A one-dimensional cluster A₂B₂ with contact forces

The real line holds two bosons A of mass 3 and two bosons B of mass 2. H = Σpᵢ²/2mᵢ + Σgᵢⱼδ(xᵢ − xⱼ) over six pairs (ħ = 1), where g(AA) = 1, g(AB) = −3 and g(BB) = 1. Is A₂B₂ stable, and where is the bottom E of its spectrum?

Decimal bounds, including those on the margin of stability, are rounded outwards (lower ones down, upper ones up). Percentages come from the printed bounds.

A pair of reduced mass μ has the cusp exp(−κ|x|), with κ = −μg: κ(AA) = −1 × 3/2 = −3/2, κ(AB) = 3 × 6/5 = 18/5 and κ(BB) = −1 × 1 = −1. So AB is bound at −½ × 18/5 × 3 = −27/5.

Hall–Post: the internal kinetic energy is the sum of the pairs' relative ones with weights (mᵢ + mⱼ)/10, and each weight divides that pair's energy. Dropping the AA and BB repulsion leaves E ≥ −4 × (27/5)/(1/2) = −216/5 = −43.2000.

Barta: E is at least the least Hψ/ψ of any positive ψ. The product ψ of the six cusps cancels every δ, and decays in each gap at the rate a = Σκ of the pairs spanning it. With vᵢ = −∂ᵢ ln ψ/mᵢ, the four orderings up to reflection have
ordering | a | v | Hψ/ψ = −Σ½mv² | probability
AABB | 57/10, 72/5, 31/5 | −19/10, −29/10, 41/10, 31/10 | −1083/200 − 2523/200 − 1681/100 − 961/100 = −889/20 | 0.1401
ABAB | 57/10, 47/10, 31/5 | −19/10, 1/2, −1/2, 31/10 | −1083/200 − 1/4 − 3/8 − 961/100 = −313/20 | 0.4292
ABBA | 57/10, 47/10, 57/10 | −19/10, 1/2, −1/2, 19/10 | −1083/200 − 1/4 − 1/4 − 1083/200 = −1133/100 | 0.2334
BAAB | 31/5, 47/10, 31/5 | −31/10, 1/2, −1/2, 31/10 | −961/100 − 3/8 − 3/8 − 961/100 = −1997/100 | 0.1973
The least value, in AABB, proves E ≥ −889/20 = −44.4500. The probabilities go as 1/Πa, halved for ABBA and BAAB with no separate mirror image, and averaging with their unrounded values gives E ≤ −19.5283.

The v need not be a gradient. Squaring ∂ᵢ + mᵢvᵢ proves E ≥ −max Σ½mv² whenever the separation speeds of two neighbours, before and after their exchange, add up to at least −2g: −2 for AA, 6 for AB and −2 for BB. The optimum rounds to this, with v reversed and negated in mirror images.
ordering | v | Σ½mv²
AABB | −1.16, −2.16, 2.98, 1.98 | 21.8176
ABAB | −2.57, −0.32, 0.54, 3.37 | 21.80405
ABBA | −2.67, 0.5, −0.5, 2.67 | 21.8867
BAAB | −3.25, 0.5, −0.5, 3.25 | 21.875
In ABAB, for instance, AB has 2.25 + 3.75 = 6 with BAAB, BA has 0.86 + 5.14 = 6 with AABB and AB has 2.83 + 3.17 = 6 with ABBA. Hence E ≥ −21.8867.

For an upper bound, let the rate in a gap depend freely on the two groups that it separates: a = 6.7 for A–AB₂, 6.2 for B–A₂B, 12.7 for A₂–B₂ and 6.3 for AB–AB.
ordering | probability, rounded to sum to 1 | v | Σ½mv² | contacts Σga
AABB | 0.1985 | −67/30, −2, 3.25, 3.1 | 33.65 | 6.7 − 38.1 + 6.2 = −25.2
ABAB | 0.4002 | −67/30, 0.2, 1/30, 3.1 | 17.13 | −20.1 − 18.9 − 18.6 = −57.6
ABBA | 0.1851 | −67/30, 0.2, −0.2, 67/30 | 15.04 | −20.1 + 6.3 − 20.1 = −33.9
BAAB | 0.2162 | −3.1, −1/30, 1/30, 3.1 | 19.22 | −18.6 + 6.3 − 18.6 = −30.9
The unrounded entries give E ≤ −20.5303, and sums of 3, 8 and 24 such functions, with identical particles told apart and then symmetrized, give −20.7112, −20.9041 and −20.9665 (1.3 s).

Against E ≤ −20.9665, relative gaps are 106% for Hall–Post, 112% for Barta and 4.1% for the unrounded v, whose bound is −21.8350 (10 ms). Dropping the AA repulsion lowers that to −24.395. Dropping the BB repulsion lowers that to −24.368. Uncertified, the optimum's multipliers (and the trial state) give probability 0.350 (0.404) to ABAB, 0.294 (0.230) to AABB and 0.208 (0.200) to BAAB, the trial state's three likeliest orderings, while ⟨δ⟩ is 2.06 (2.51) for AA, 3.99 (3.90) for AB and 2.20 (2.36) for BB.

The same bound on the fragments gives thresholds of −54/5 for AB + AB, at least −10.5864 for B + A₂B, at least −9.7741 for A + AB₂ and 0 for A₂ + B₂. So A₂B₂ is stable, by at least 10.1665 and at most 11.0350, against AB + AB.